A moment hierarchy for spins 5/2 on a trivalent cage of 2 quadrilaterals and 8 pentagons

All 16 sites have spin s = 5/2. H = Σ J Sᵢ·Sⱼ over 24 bonds:
J = 1 on the path 1–2–…–16, 1–4, 1–7, 2–9, 3–11, 5–12, 6–14, 8–15, 10–16, 13–16
It has 2.8×10¹² states and 16 site symmetries. Enclose its ground-state energy E₀.

Bounds are rounded outwards (lower ones down, upper ones up). Gaps and percentages come from the printed bounds.

Luttinger–Tisza. As a matrix, J + diag(μ) ⪰ 0 for μ = 2.45 on {1,2,3,4,13,14,15,16} and 2.23 on {5…12}. Then H + ½Σ μSᵢ² is a sum of squares, and E₀ ≥ −½Σ μ s(s+1) = −½(8×2.45×8.75 + 8×2.23×8.75) ≥ −163.80. With s² instead, unentangled states have ⟨H⟩ ≥ −117.00.

Or split H into solvable pieces and their symmetry images, and add up the minima. S(A) sums the spins on the sites A:
  0.5 S₁·S(2,4,7) ≥ −0.5×(5/2)×(15/2 + 1) = −10.625 [8 images]
  0.5 S₅·S(4,6,12) ≥ −0.5×(5/2)×(15/2 + 1) = −10.625 [8 images]
Pairs in several pieces get their full J: 2×0.5 = 1 on 1–2, 1–7, 5–6 (and pairs equivalent by symmetry). So E₀ ≥ −8×10.625 − 8×10.625 = −170. Luttinger–Tisza's optimum would make 0.5 S₁·S(2,4,7) ≈ −10.72, below its minimum.

Matrix-product states of spin 0 keeping 10, 30, 100 and 300 multiplets (74 s) certify E₀ ≤ −130.33, −132.48, −133.07 and −133.89. From below, minimize ⟨H⟩ over moments that obey ⟨O†O⟩ ≥ 0 for O in a growing span of operators, and two commutator conditions that any ground state meets. Quadratics are Sᵢ·Sⱼ, Sᵢ×Sⱼ and the symmetric traceless tensors SᵢᵃSⱼᵇ (also with i = j). Gaps are relative to the best trial energy, −133.89:
  the identity and the 16 spins, which is Luttinger–Tisza with the best μ (13 moments, <0.1 s): E₀ ≥ −163.60, gap 22%
  + quadratics on the 24 bonds (114 moments, 0.1 s): E₀ ≥ −138.69, gap 3.6%
  + quadratics on 68 pairs within distance 2 (408 moments, 0.5 s): E₀ ≥ −137.82, gap 2.9%
  + quadratics on all 120 pairs (529 moments, 1 s): E₀ ≥ −136.15, gap 1.7%
  + ⟨[H, Sᵢ·Sⱼ×Sₖ]⟩ = 0 (529 moments, 1 s): E₀ ≥ −136.03, gap 1.6%
  + ⟨[O†, [H, O]]⟩ ≥ 0 (529 moments, 4 s): E₀ ≥ −135.61, gap 1.3%
  + Sᵢ(Sⱼ·Sₖ) and Sᵢ·Sⱼ×Sₖ on connected sites (1759 moments, 10 s): E₀ ≥ −134.65, gap 0.57%
So −8.416 ≤ E₀/16 ≤ −8.368. Entanglement gains at least −117 + 133.89 = 16.89, and the enclosure's width, 0.76, is 4.5% of that.

The quadratics gain 27.45 in reaching −136.15. That bound falls to −139.43 (12% of the gain lost) without Sᵢ·Sⱼ, falls to −158.27 (81% of the gain lost) without Sᵢ×Sⱼ and barely changes without the tensors.

Uncertified mean ⟨Sᵢ·Sⱼ⟩ in the last relaxation (trial state in brackets), for 92 of the 120 pairs:
  distance 1: −6.56 (−6.53) on 8 pairs like 1–2, −4.46 (−4.44) on 8 pairs like 1–7, −5.82 (−5.77) on 8 pairs like 5–6
  distance 2: 5.97 (6.00) on 4 pairs like 1–3, 1.57 (1.53) on 16 pairs like 1–5, 1.17 (1.14) on 16 pairs like 1–6, 3.46 (3.48) on 8 pairs like 5–7
  distance 3: 0.80 (0.90) on 16 pairs like 1–10
  distance 4: −0.15 (−0.21) on 8 pairs like 1–13
The pieces' gap of 27% arises as the trial state's unrounded correlations give 0.5 S₁·S(2,4,7) ≈ −8.7 against −10.625 and 0.5 S₅·S(4,6,12) ≈ −8.0 against −10.625.

With ⟨H⟩ at most the trial energy, quadratics and commutators certify that in any ground state ⟨Sᵢ·Sⱼ⟩, averaged over the 8 pairs like 1–7, is in [−5.8, −3.24], out of [−8.75, 6.25]. Likewise S(S+1) ≤ 10.9, so the total spin is at most 2.